Bending LiH₂⁴⁺

In shape I: Nuclei 1–3, of charges 3, 1, 1, are fixed in the xy plane with R₁₂ = 1.4, R₂₃ = 1.4 and an angle of 60° at 2, which the x axis bisects. The angle opens to 90° in II, 120° in III, 150° in IV and 170° in V. An electron in ℝ³ has H = −½Δ − Σ Zᵢ/rᵢ in atomic units, Zᵢ being the 3 charges and rᵢ its distances to them. How do I, II, III, IV and V rank by the ground energy E, and by E + U with the nuclear repulsion U?

Bounds are rounded outwards (lower ones down, upper ones up). Differences and the percentage come from the printed bounds.

First, each one's point group, its repulsion, and the upper bound from an atomic orbital exp(−Zᵢrᵢ) on the best site:
I (C₂v): U = 7/1.4 = 5. Site 1 feels the potential 2/1.4 ≈ 1.43, and gives E ≤ −5.92.
II (Cs): U = 4/1.4 + 3/√3.92 is in [4.37237, 4.37238]. Site 1 feels the potential 1/1.4 + 1/1.98 ≈ 1.22, and gives E ≤ −5.71.
III (Cs): U = 4/1.4 + 3/√5.88 is in [4.09432, 4.09433]. Site 1 feels the potential 1/1.4 + 1/2.42 ≈ 1.13, and gives E ≤ −5.62.
IV (Cs): U = 4/1.4 + 3/2.704592 is in [3.96636, 3.96637]. Site 1 feels the potential 1/1.4 + 1/2.70 ≈ 1.08, and gives E ≤ −5.58.
V (Cs): U = 4/1.4 + 3/2.789345 is in [3.93266, 3.93267]. Site 1 feels the potential 1/1.4 + 1/2.79 ≈ 1.07, and gives E ≤ −5.57.

By Lieb's monotonicity theorem, E can't fall if none of the 3 distances shrinks.
E(I) ≤ E(II): going from one to the other stretches R₁₃ from 1.4 to 1.98.
E(II) ≤ E(III): going from one to the other stretches R₁₃ from 1.98 to 2.42.
E(III) ≤ E(IV): going from one to the other stretches R₁₃ from 2.42 to 2.70.
E(IV) ≤ E(V): going from one to the other stretches R₁₃ from 2.70 to 2.79.

Write E = −k²/2. Relative to −½Δ + k²/2, each k/rᵢ has the eigenvalue 1/n on the nth shell of Sturmians (hydrogen orbitals with exponent k) about its site. Raising these to 1/(N+1) past shell N can only strengthen the attraction, and dropping them only weaken it, so finite matrices enclose E (Birman–Schwinger). The table has these enclosures, and how many of the 10 pairs they order.
N | I | II | III | IV | V | by E | by E+U | time
2 | [−6.77, −4.85] | [−6.75, −4.69] | [−6.75, −4.67] | [−6.75, −4.66] | [−6.75, −4.66] | 0 | 0 | 40 ms
4 | [−6.15, −5.65] | [−6.01, −5.31] | [−5.98, −5.16] | [−5.97, −5.11] | [−5.97, −5.10] | 0 | 1 | 50 ms
6 | [−6.04, −5.83] | [−5.85, −5.56] | [−5.78, −5.43] | [−5.76, −5.36] | [−5.75, −5.34] | 3 | 4 | 0.1 s
8 | [−6.00, −5.89] | [−5.80, −5.64] | [−5.72, −5.53] | [−5.68, −5.47] | [−5.67, −5.45] | 4 | 7 | 0.2 s
12 | [−5.969, −5.929] | [−5.758, −5.703] | [−5.669, −5.599] | [−5.629, −5.550] | [−5.619, −5.537] | 7 | 9 | 2.8 s

N = 12 leaves open IV/V in E + U. The ground state is invariant under its point group, and the same shells give a floor ρ under the second invariant level. So an invariant Gaussian trial function with variance σ² has Temple's E ≥ ⟨H⟩ − σ²/(ρ − ⟨H⟩).
IV: 246 functions (2.3 s) give E ≤ ⟨H⟩ ≤ −5.598158 and σ² ≤ 0.000494; with ρ = −2.9, E(IV) ≥ −5.598158 − 0.000494/2.698158 ≥ −5.59835.
V: 246 functions (2.2 s) give E ≤ ⟨H⟩ ≤ −5.586739 and σ² ≤ 0.000502; with ρ = −2.89, E(V) ≥ −5.586739 − 0.000502/2.696739 ≥ −5.58693.

With the best bounds above, the differences in E are II − I in [0.171, 0.259], III − II in [0.041, 0.138], IV − III in [0.021, 0.071] and V − IV in [0.01122, 0.01162]. So I < II < III < IV < V. The widest enclosure is 14% of the least difference between I and V, 0.34207. The differences in E + U are IV − V in [0.02207, 0.02249], III − IV in [0.057, 0.107], II − III in [0.140, 0.238] and I − II in [0.368, 0.457]. So V < IV < III < II < I.